Bounds on ground-state correlations in the Hubbard model on a chain with four-rings and five sites per cell at n = 2/5

Spin-½ electrons move on an infinite one-dimensional lattice with sites A, B, C, D and E in each cell. Each cell's bonds, with the far end's cell offset in brackets, are of three types:
  α: A–B, A–D, A–E
  β: B–C, C–D, C–E
  γ: A–A(1)
Coordination numbers are 5 for A, 2 for B, D and E, and 3 for C.

  H = −Σ_bonds t T_ij + Σ_sites U d_i,

with T_ij = Σ_σ (c†_iσ c_jσ + h.c.), n_i = n_i↑ + n_i↓ and d_i = n_i↑ n_i↓. Here t = 1 and U = 12. There are n = 2/5 electrons per site, or 2 per cell, and e is the ground-state energy per site. What can be proved about ⟨d(A0)⟩ and ⟨n(B0)⟩ and about other local means, in any ground state averaged over the translations and point symmetries of H? Sites are named by position, so B1 is site B of cell 1.

Bounds and proved ranges are rounded outwards (lower ends down, upper ends up). Percentages and ratios come from the printed numbers.

Averaging also over spin rotations changes none of the means bounded here. The state's expectation values (moments) have the given density, and obey four more kinds of constraint. Minimizing and maximizing a mean over all symmetric moments that do so is a semidefinite program, whose dual certifies the range.

Positivity: ⟨O†O⟩ ≥ 0 for every O on one bond, and for all linear combinations of the following. Operators are taken from windows: those of radius 0 to 5, counted in bonds, around the site C0 hold 1, 4, 5, 7, 15 and 25 sites. The largest supplies c_i; b_i. That of radius 3 supplies S_i; {n_i, n_i²}; c_i c_i; c†_i c_j; c_i c_j; ñ_i c_j; S_i c_j; c†_i c_j c_j; S_i S_j. Here a pair i, j is a bond; ñ_i = n_i − 1; b_iσ = (2n_i,−σ − 1)c_iσ; S is the spin. Adjoints and all spin components are included. These involve 669 moments and give e ≥ −0.85648.

Energy: a ground state lies below every trial state. Uncorrelated sites, filled at random so as to minimize just the on-site terms, have energy 0. A Hartree–Fock state (local spins up to 0.24, hardly any net spin, densities that differ by up to 0.15 on equivalent sites) gives e ≤ −0.64960. Matrix-product states of bond dimension 16, 40 and 100 give e ≤ −0.84715, −0.84844 and −0.84846. So the moments' energy is held below −0.84846.

Stationarity: ⟨[H, O]⟩ = 0 for every number-conserving O. A search among O of low degree gave 58 independent equations with no new moments, raising the bound to −0.85527. Of six simple examples, the three most violated without stationarity follow. We write P_ij = c†_i↑ c†_i↓ c_j↓ c_j↑ + h.c., X_ij = Σ_σ (c†_iσ c_jσ + h.c.) n_i,−σ, Y_ij = Σ_σ (c†_iσ c_jσ + h.c.)(n_i,−σ − n_j,−σ)², S_ij = ½ c†_i σ c_j + h.c. (σ being the Pauli matrices) and R_kij = c†_k↑ c†_k↓ (c_i↓ c_j↑ + c_j↓ c_i↑) + h.c.
O = Σ_σ c†_iσ c_jσ − h.c., with i = B0, j = A0, gives after merging equivalent terms
  −2⟨n(A0)⟩ + 2⟨n(B0)⟩ − 12⟨X(A0,B0)⟩ + 12⟨X(B0,A0)⟩ − ⟨T(A0,C0)⟩ + 2⟨T(B0,D0)⟩ + 2⟨T(B0,A1)⟩ = 0.
From the best trial state's unrounded means these terms are about −0.99, 0.69, −0.92, 0.50, −0.68, 1.20 and 0.20, which cancel to two decimals. Without stationarity, the moments found at the lowest and highest ⟨d(A0)⟩ make it 0.60 and −0.63.
O = Σ_σ n_i,−σ c†_iσ c_jσ − h.c., with i = A0, j = B0, gives after merging equivalent terms
  4⟨d(A0)⟩ − ⟨n(A0) n(B0)⟩ + 4⟨S(A0)·S(B0)⟩ + 2⟨P(A0,B0)⟩ + 6⟨X(A0,B0)⟩ − 6⟨X(B0,A0)⟩ + 6⟨Y(A0,B0)⟩ + ⟨X(A0,C0)⟩ − ⟨n(A0) T(B0,D0)⟩ + 4⟨S(A0)·S(B0,D0)⟩ + 2⟨R(A0,B0,D0)⟩ − ⟨n(A0) T(B0,A1)⟩ + 4⟨S(A0)·S(B0,A1)⟩ + 2⟨R(A0,B0,A1)⟩ = 0.
From the best trial state's unrounded means these terms are about 0.037, −0.105, −0.252, 0.017, 0.460, −0.251, 0.705, 0.104, −0.201, −0.505, 0.129, 0.012, −0.208 and 0.058, which cancel to three decimals. Without stationarity, the moments found at the lowest and highest ⟨d(A0)⟩ make it −0.61 and 0.61.
O = Σ_σ c†_iσ c_jσ − h.c., with i = C0, j = B0, gives after merging equivalent terms
  −2⟨n(B0)⟩ + 2⟨n(C0)⟩ + ⟨T(A0,C0)⟩ − 12⟨X(B0,C0)⟩ + 12⟨X(C0,B0)⟩ − 2⟨T(B0,D0)⟩ = 0.
From the best trial state's unrounded means these terms are about −0.6911, 0.9348, 0.6791, −0.4966, 0.7723 and −1.1986, with sum −0.0001. Without stationarity, the moments found at the lowest and highest ⟨d(A0)⟩ make it −0.03 and −0.02.

Stability: the state is a ground state of H − μN for some chemical potential μ, so ⟨O†[H − μN, O]⟩ ≥ 0. This is imposed for linear combinations of one-site operators from the window of radius 3. Since μ is unknown, they have to conserve N. For Hermitian O it is the sum rule ⟨[O, [H, O]]⟩ ≥ 0:
  O = d(A0) gives 3⟨X(A0,B0)⟩ + 2⟨X(A0,A1)⟩ ≥ 0;
  O = n(A0) gives 3⟨T(A0,B0)⟩ + 2⟨T(A0,A1)⟩ ≥ 0.

The table has the proved ranges as constraints are added, and then as some are weakened again.
constraints | ⟨d(A0)⟩ | ⟨n(B0)⟩ | seconds
single bonds and energy | 0.0000 to 0.1728 | 0.0991 to 0.5435 | <0.1
positivity and energy | 0.0019 to 0.0219 | 0.2947 to 0.3814 | 4
+ stationarity | 0.0071 to 0.0133 | 0.3232 to 0.3511 | 4
+ stability | 0.0071 to 0.0133 | 0.3232 to 0.3511 | 5
all four, with the mean-field ceiling −0.64960 | 0.0000 to 0.0804 | 0.2005 to 0.4466 | 4
no energy ceiling | 0.0000 to 0.5408 | 0.0016 to 0.6667 | 3
no energy ceiling and no stability | 0.0000 to 0.9187 | 0.0003 to 0.6667 | 3
For ⟨d(A0)⟩, stationarity narrows the range by 69%. With no ceiling it is 87 times as wide, and there stability cuts 41% of the range. For ⟨n(B0)⟩, stationarity narrows the range by 68%. With no ceiling it is 24 times as wide.

With all constraints, the proved ranges are these, beside uncertified values.
mean | bonds apart | proved range | best trial state | mean field
⟨n(B0)⟩ | 0 | 0.3232 to 0.3511 | 0.3456 | 0.3190
⟨n(C0)⟩ | 0 | 0.457 to 0.501 | 0.467 | 0.518
⟨n(A0)⟩ | 0 | 0.479 to 0.537 | 0.496 | 0.525
⟨d(A0)⟩ | 0 | 0.0071 to 0.0133 | 0.0092 | 0.0128
⟨d(C0)⟩ | 0 | 0.0045 to 0.0084 | 0.0061 | 0.0108
⟨d(B0)⟩ | 0 | 0.0021 to 0.0035 | 0.0026 | 0.0090
⟨T(B0,C0)⟩ | 1 | 0.687 to 0.718 | 0.708 | 0.617
⟨T(A0,B0)⟩ | 1 | 0.630 to 0.704 | 0.685 | 0.557
⟨T(A0,A1)⟩ | 1 | 0.277 to 0.506 | 0.340 | 0.334
⟨T(A0,A2)⟩ | 2 | −0.106 to 0.250 | 0.059 | −0.005
⟨S(B0)·S(C0)⟩ | 1 | −0.068 to −0.048 | −0.064 | −0.029
⟨S(A0)·S(A1)⟩ | 1 | −0.088 to 0.041 | −0.012 | 0.049
⟨S(A0)·S(B0)⟩ | 1 | −0.076 to −0.047 | −0.063 | −0.026
⟨n(B0) n(C0)⟩ | 1 | 0.071 to 0.095 | 0.086 | 0.083
⟨n(A0) n(B0)⟩ | 1 | 0.090 to 0.128 | 0.105 | 0.102
⟨n(A0) n(A1)⟩ | 1 | 0.169 to 0.297 | 0.229 | 0.250

The sign of the spin correlation is antiferromagnetic for ⟨S(B0)·S(C0)⟩ and ⟨S(A0)·S(B0)⟩, and left open for ⟨S(A0)·S(A1)⟩. The ranges prove, for instance, ⟨n(C0)⟩ > ⟨n(B0)⟩, ⟨n(A0)⟩ > ⟨n(B0)⟩, ⟨d(A0)⟩ > ⟨d(B0)⟩ and ⟨d(C0)⟩ > ⟨d(B0)⟩. They exclude the mean-field value of 9 of these means. The energy itself is known to 0.80% of the 0.84846 gained over the uncorrelated sites: −0.85527 ≤ e ≤ −0.84846.